Two electrons in a harmonic trap with a dimple, in one dimension

Two electrons (ħ = m = 1) move in the continuum on the whole line, in the potential v(x) = 0.25x² − exp(−(x − 0.5)²/0.25). They have the softened Coulomb repulsion w(r) = 0.5/√(r² + 0.25). E is the lowest singlet, and E′ the lowest triplet.

Bounds, including those on v, orbital energies and Onsager's cost, are rounded outwards (lower ones down, upper ones up). Gaps and the percentage recovered come from the printed numbers.

Cutting the line at ±5 with Neumann conditions can only lower E, and v ≥ 6.249 outside. With one or two electrons out there, their repulsion dropped and the rest bounded as below, the energy is at least −0.052 + 6.249 = 6.197 or 2 × 6.249 = 12.498. So a lower bound for |x| < 5 holds on the whole line, up to 6.197.

Inside the cuts, orbitals 1 to 4 have energies of at least −0.052, 0.945, 1.679, 2.378. Dropping w gives E ≥ −2 × 0.052 = −0.104.

Onsager: w is positive definite, so the two electrons with countercharges 0.8 and 0.9 at −0.25 and 0.75 have energy ≥ 0, self-terms included. In place of their repulsion, v gains 0.8w(|x + 0.25|) + 0.9w(|x − 0.75|), at a cost of ½(2 + 0.8² + 0.9²)w(0) + 0.72w(1) ≤ 2.047. The new levels inside the cuts give E ≥ 2 × 1.027 − 2.047 = 0.007, recovering 18% of w's effect (about 0.601).

A preliminary trial state gives E ≤ 0.5. Bazley's inequality w ≥ P[P(w + c)⁻¹P]⁻¹P − c holds for any projection P and shift c > 0. If P keeps the orbital products with energy under the cutoff 0.5 + c, all others stay at or above 0.5, and a finite matrix gives the bound. For the orbitals (1,1) alone, ⟨w⟩ ≈ 0.627 would become 1/0.6294 − 1 ≈ 0.589 at c = 1. The cutoff 1.5 keeps (1,1) and (1,2), where 1/(w + 1) ≈ [[0.629, −0.022], [−0.022, 0.669]]. From unrounded entries and orbital energies, H becomes [[0.487, 0.052], [0.052, 1.391]], which gives 0.484. The best trial state's main configurations in the first eight orbitals have these uncertified weights.
orbitals | energy | in that matrix's lowest state | in the best trial state
(1,1) | −2 × 0.052 = −0.104 | 0.9968 | 0.9843
(1,3) | −0.052 + 1.679 = 1.627 | left out | 0.0066
(2,2) | 2 × 0.945 = 1.890 | left out | 0.0039
(1,2) | −0.052 + 0.945 = 0.893 | 0.0032 | 0.0036
(2,4) | 0.945 + 2.378 = 3.323 | left out | 0.0004
(1,4) | −0.052 + 2.378 = 2.326 | left out | 0.0003
(3,3) | 2 × 1.679 = 3.358 | left out | 0.0002
all others | – | under 0.0005 | 0.0007

Rayleigh–Ritz with walls at ±5 gives upper bounds, and gaps are relative to w's effect, 0.601.
c | cutoff | Neumann states | lower | upper | gap | time
1 | 1.5 | 2 | 0.484 | 0.521 | 6.2% | 20 ms
2 | 2.5 | 5 | 0.4932 | 0.5026 | 1.6% | 20 ms
5 | 5.5 | 20 | 0.4968 | 0.4985 | 0.28% | 20 ms
10 | 10.5 | 60 | 0.49735 | 0.49764 | 0.048% | 30 ms
30 | 30.5 | 231 | 0.4974310 | 0.4974382 | 0.0012% | 60 ms
At the fixed cutoff 10.5, c = 0.5 gives 0.495104, c = 5 gives 0.497130, c = 10 gives 0.497352 and c = 11 gives only the omitted states' 10.5 − 11 = −0.5. Altogether 0.4974310 ≤ E ≤ 0.4974382.

The same method encloses the other state.
state | bound without w (inside the cuts) | main orbitals and weight | lower | upper | minus E
lowest triplet | 0.893 | (1,2), 99% | 1.2096952 | 1.2097030 | [0.7122570, 0.7122720]

Other repulsions give:
w | E | E′ − E
0.05/√(r² + 0.25) | [−0.04081, −0.04080] | [0.96709, 0.96712]
0.125/√(r² + 0.25) | [0.05194, 0.05195] | [0.92265, 0.92267]
0.25/√(r² + 0.25) | [0.20395, 0.20396] | [0.85018, 0.85021]
0.75/√(r² + 0.25) | [0.77518, 0.77520] | [0.58544, 0.58548]